Temple and Lehmann bounds for the cubic soft-core Coulomb potential in the s wave

In the continuum in three dimensions, H = −½∇² + V(r) in atomic units, with V(r) = −1/(r³ + 1)^(1/3). Bound the lowest level E with ℓ = 0, using N-term polynomials in r times r e^(−0.6r) or in r² times r e^(−0.125r²) as reduced radial functions. Errors are relative to the binding energy.

Bounds are rounded outwards (lower ones down, upper ones up), and Temple's parameter ρ is rounded down. Errors and the gap come from the printed numbers.

Temple's bound, E ≥ ⟨H⟩ − σ²/(ρ − ⟨H⟩) with σ² = ⟨H²⟩ − ⟨H⟩², follows from (H − E)(H − ρ) ≥ 0. It needs a ρ above ⟨H⟩ and no higher than the rest of this sector's spectrum. Interval arithmetic shows V ≥ −0.0038 − 0.98/r. That Coulomb potential, a constant plus ½[−b/r] with b = 1.96, adds ½[−b²/(2n + 2)²] to that constant for n nodes. It therefore has its second level at −0.0038 + ½[−(1.96/4)²] ≈ −0.1239, so take ρ = −0.13. For reference, node counting gives −0.3094569 < E < −0.3094568. The tables give the N-term Ritz upper bound, that state's variance and Temple bound, and Lehmann's lower bound. Brackets give errors from the middle of the node count's interval.

For u = r e^(−0.6r), Hu/u = 0.6/r − 0.18 − 1/(1 + r³)^(1/3). ⟨1/r⟩ = 3/5 = 0.6 and ⟨1/(1 + r³)^(1/3)⟩ ≈ 0.4807023, so ⟨H⟩ ≈ −0.3007023. The square is 0.36/r² − 0.216/r + 0.0324 − 1.2/(r(1 + r³)^(1/3)) + 0.36/(1 + r³)^(1/3) + 1/(1 + r³)^(2/3), so ⟨H²⟩ ≈ 0.2592000 − 0.1296000 + 0.0324000 − 0.4621506 + 0.1730528 + 0.2798946 ≈ 0.1527968 and σ² ≈ 0.06237. Temple subtracts 0.06237/0.1707 ≈ 0.3654.
With u normalized and ru added, the matrices of 1, H and H² are S ≈ [[1, 2.5], [2.5, 8.33333]], H ≈ [[−0.300702, −0.766873], [−0.766873, −1.91064]] and G ≈ [[0.152797, 0.130974], [0.130974, 0.756737]]. From the unrounded entries, Ritz's equation is λ² + 0.279420λ − 0.00650921 ≈ 0. Lehmann's bound, the best Temple bound in the span, is the root below ρ of det(G − ρH − λ(H − ρS)), here λ² − 2.83557λ − 1.05174 ≈ 0.
N | Ritz | its σ² | its Temple bound | Lehmann
1 | −0.3007 (2.8%) | 0.0624 | −0.667 (116%) | −0.667 (116%)
2 | −0.3010 (2.7%) | 0.0513 | −0.601 (94%) | −0.333 (7.6%)
3 | −0.3064 (0.99%) | 0.0166 | −0.401 (30%) | −0.323 (4.4%)
4 | −0.30869 (0.25%) | 0.00328 | −0.328 (6.0%) | −0.3129 (1.1%)
6 | −0.309424 (0.011%) | 0.000455 | −0.3120 (0.82%) | −0.3111 (0.53%)
8 | −0.309441 (0.0051%) | 0.000859 | −0.3143 (1.6%) | −0.3106 (0.37%)
At N = 8 (1.7 s), the Ritz state's innermost 1% of probability carries 93% of σ², and its outermost 1% carries under 1%. The node count's ρ = −0.099 would take Lehmann's bound to −0.31015 (0.22%).

For u = r e^(−0.125r²), Hu/u = 0.375 − 0.03125r² − 1/(1 + r³)^(1/3). ⟨r²⟩ = 6 and ⟨1/(1 + r³)^(1/3)⟩ ≈ 0.4849231, so ⟨H⟩ ≈ −0.2974231. The square is 0.140625 − 0.0234375r² + 0.0009765625r⁴ − 0.75/(1 + r³)^(1/3) + 0.0625r²/(1 + r³)^(1/3) + 1/(1 + r³)^(2/3), so ⟨H²⟩ ≈ 0.140625 − 0.140625 + 0.058594 − 0.363692 + 0.135592 + 0.268562 ≈ 0.099056 and σ² ≈ 0.010595. Temple subtracts 0.010595/0.16742 ≈ 0.06328.
Adding r²u gives S ≈ [[1, 6], [6, 60]], H ≈ [[−0.297423, −1.79447], [−1.79447, −9.5127]] and G ≈ [[0.0990556, 0.612883], [0.612883, 4.59326]]. From the unrounded entries, Ritz's equation is λ² + 0.242686λ − 0.0162841 ≈ 0. Lehmann's is λ² + 0.141142λ − 0.0789463 ≈ 0.
N | Ritz | its σ² | its Temple bound | Lehmann
1 | −0.297 (4.0%) | 0.0106 | −0.361 (17%) | −0.361 (17%)
2 | −0.297 (4.0%) | 0.0106 | −0.361 (17%) | −0.361 (17%)
3 | −0.3078 (0.54%) | 0.00309 | −0.326 (5.3%) | −0.324 (4.7%)
4 | −0.3079 (0.50%) | 0.00274 | −0.324 (4.7%) | −0.322 (4.1%)
6 | −0.30915 (0.099%) | 0.000823 | −0.3138 (1.4%) | −0.3132 (1.2%)
8 | −0.309386 (0.023%) | 0.000264 | −0.3109 (0.47%) | −0.3107 (0.40%)
At N = 8 (1.3 s), the Ritz state's innermost 1% of probability carries 7% of σ², and its outermost 1% carries 9%.

With ρ = −0.13, the tables give at best −0.3106 ≤ E ≤ −0.309441, a gap of 0.37%.